Four estimates tested against bounds for Rydberg atoms with blockade on a star with three arms

The bonds ⟨ij⟩ are 1–2, 1–3, 1–4. Each atom is 0 or 1 (excited, at energy δ), and bonded atoms are never both excited. Each allowed flip has amplitude −g. On which side of the lowest eigenvalue E₀ do the usual estimates from three moments of a state φ fall?
  (a) g = 3; δ = −2; φ is built from a configuration of lowest energy
  (b) g = 1; δ = 1; φ is built from a configuration of lowest energy
  (c) g = 1; δ = −3; φ is built from a configuration of lowest energy

Bounds are rounded outwards (lower ones down, upper ones up), while estimates and Ritz values are rounded to the nearest. Percentages come from the rounded numbers as printed.

(a) No off-diagonal element is positive, so by Perron–Frobenius some ground state is nonnegative and has every symmetry. Up to the site permutations (2 3 4) and (2 3), the amplitudes (with their weights) are ψ₁ on 0000 (1), ψ₂ on 1000 (1), ψ₃ on 0100 (3), ψ₄ on 0110 (3), ψ₅ on 0111 (1). The weight w counts the configurations that share an amplitude. H is symmetric for the squared norm Σ wψ², and ⟨H⟩ = Σ wψ(Hψ)/Σ wψ². On the amplitudes, H acts as
  (Hψ)₁ = −3ψ₂ − 9ψ₃
  (Hψ)₂ = −3ψ₁ − 2ψ₂
  (Hψ)₃ = −3ψ₁ − 2ψ₃ − 6ψ₄
  (Hψ)₄ = −6ψ₃ − 4ψ₄ − 3ψ₅
  (Hψ)₅ = −9ψ₄ − 6ψ₅

φ = (0, 0, 0, 0, 1) has Hφ = (0, 0, 0, −3, −6) and H²φ = (0, 0, 18, 30, 63). Its means of H, H² and H³ are −6, 63, −648, so its energy is η = −6, with variance σ² = 27 and third central moment κ = 54. In the span of φ and Hφ, the Ritz values are η + y ± √(y² + σ²) with y = κ/(2σ²), here −5 ± √(1 + 27) ≈ −10.292, 0.292, and φ's squared overlap with the lower state is p = [1 + y/√(y² + σ²)]/2 ≈ 0.594.

For any positive ψ, the lowest level is a weighted average of the entry-by-entry ratios Hψ/ψ, as the overlap of ψ with that nonnegative ground state shows. So the least ratio is a lower bound (Barta), while ⟨H⟩ is an upper bound. ψ = (21, 6, 27, 37, 51) gives Hψ = (−261, −75, −339, −463, −639), with ratios of about −12.43, −12.5, −12.56, −12.51, −12.53. The least gives E₀ ≥ −113/9 ≥ −12.5556, and ⟨H⟩ = (−5481 − 450 − 27459 − 51393 − 32589)/(441 + 36 + 2187 + 4107 + 2601) = −9781/781 ≤ −12.5236.

Hence −12.5556 ≤ E₀ ≤ −12.5236, a gap of 0.49% of the trial energy's depth below the best unsymmetrized configuration (at −6). Numerically (uncertified) E₀ ≈ −12.5237, so the lower bound has over 99% of the slack.

Set against that enclosure, the estimates from φ (with the Ritz values and p unrounded) are
  Weinstein, η − σ: −11.196, above E₀
  Temple, η − σ²/(β − η) with the upper Ritz value for β: −10.292, above E₀
  Davidson, which multiplies the lower Ritz value's gain on η by 2 − p: −12.032, above E₀
  connected moments, η − σ⁴/κ: −19.500, below E₀
Temple's formula has returned the lower Ritz value, an upper bound: it needs a β that is at most the second level. Weinstein's interval η ± σ always holds some level, but here not the lowest.

(b) Now
  (Hψ)₁ = −ψ₂ − 3ψ₃
  (Hψ)₂ = −ψ₁ + ψ₂
  (Hψ)₃ = −ψ₁ + ψ₃ − 2ψ₄
  (Hψ)₄ = −2ψ₃ + 2ψ₄ − ψ₅
  (Hψ)₅ = −3ψ₄ + 3ψ₅

φ = (1, 0, 0, 0, 0) has Hφ = (0, −1, −1, 0, 0) and H²φ = (4, −1, −1, 2, 0). Its means of H, H² and H³ are 0, 4, 4, so η = 0, with σ² = 4 and κ = 4. The Ritz values are 1/2 ± √(1/4 + 4) ≈ −1.562, 2.562, and p ≈ 0.621.

ψ = (9, 3, 5, 3, 2) gives Hψ = (−18, −6, −10, −6, −3), with ratios −2, −2, −2, −2, −1.5. The least gives E₀ ≥ −2, and ⟨H⟩ = (−162 − 18 − 150 − 54 − 6)/(81 + 9 + 75 + 27 + 4) = −195/98 ≤ −1.9897.

Hence −2 ≤ E₀ ≤ −1.9897, a gap of 0.52% of the trial energy's depth below the best unsymmetrized configuration (at 0). Numerically E₀ ≈ −1.9909, so the lower bound has 88% of the slack.

Set against that enclosure, the estimates from φ (with the Ritz values and p unrounded) are
  Weinstein: −2.000, undecided
  Temple: −1.562, above E₀
  Davidson: −2.153, below E₀
  connected moments: −4.000, below E₀

(c) Now
  (Hψ)₁ = −ψ₂ − 3ψ₃
  (Hψ)₂ = −ψ₁ − 3ψ₂
  (Hψ)₃ = −ψ₁ − 3ψ₃ − 2ψ₄
  (Hψ)₄ = −2ψ₃ − 6ψ₄ − ψ₅
  (Hψ)₅ = −3ψ₄ − 9ψ₅

φ = (0, 0, 0, 0, 1) has Hφ = (0, 0, 0, −1, −9) and H²φ = (0, 0, 2, 15, 84). Its means of H, H² and H³ are −9, 84, −801, so η = −9, with σ² = 3 and κ = 9. The Ritz values are −15/2 ± √(9/4 + 3) ≈ −9.791, −5.209, and p ≈ 0.827.

ψ = (2, 1, 4, 12, 39) gives Hψ = (−13, −5, −38, −119, −387), with ratios of about −6.5, −5, −9.5, −9.92, −9.92. The least gives E₀ ≥ −129/13 ≥ −9.9231, and ⟨H⟩ = (−26 − 5 − 456 − 4284 − 15093)/(4 + 1 + 48 + 432 + 1521) = −9932/1003 ≤ −9.9022.

Hence −9.9231 ≤ E₀ ≤ −9.9022, a gap of 2.3% of the trial energy's depth below the best unsymmetrized configuration (at −9). Numerically E₀ ≈ −9.9084, so the lower bound has 70% of the slack.

Set against that enclosure, the estimates from φ (with the Ritz values and p unrounded) are
  Weinstein: −10.732, below E₀
  Temple: −9.791, above E₀
  Davidson: −9.928, below E₀
  connected moments: −10.000, below E₀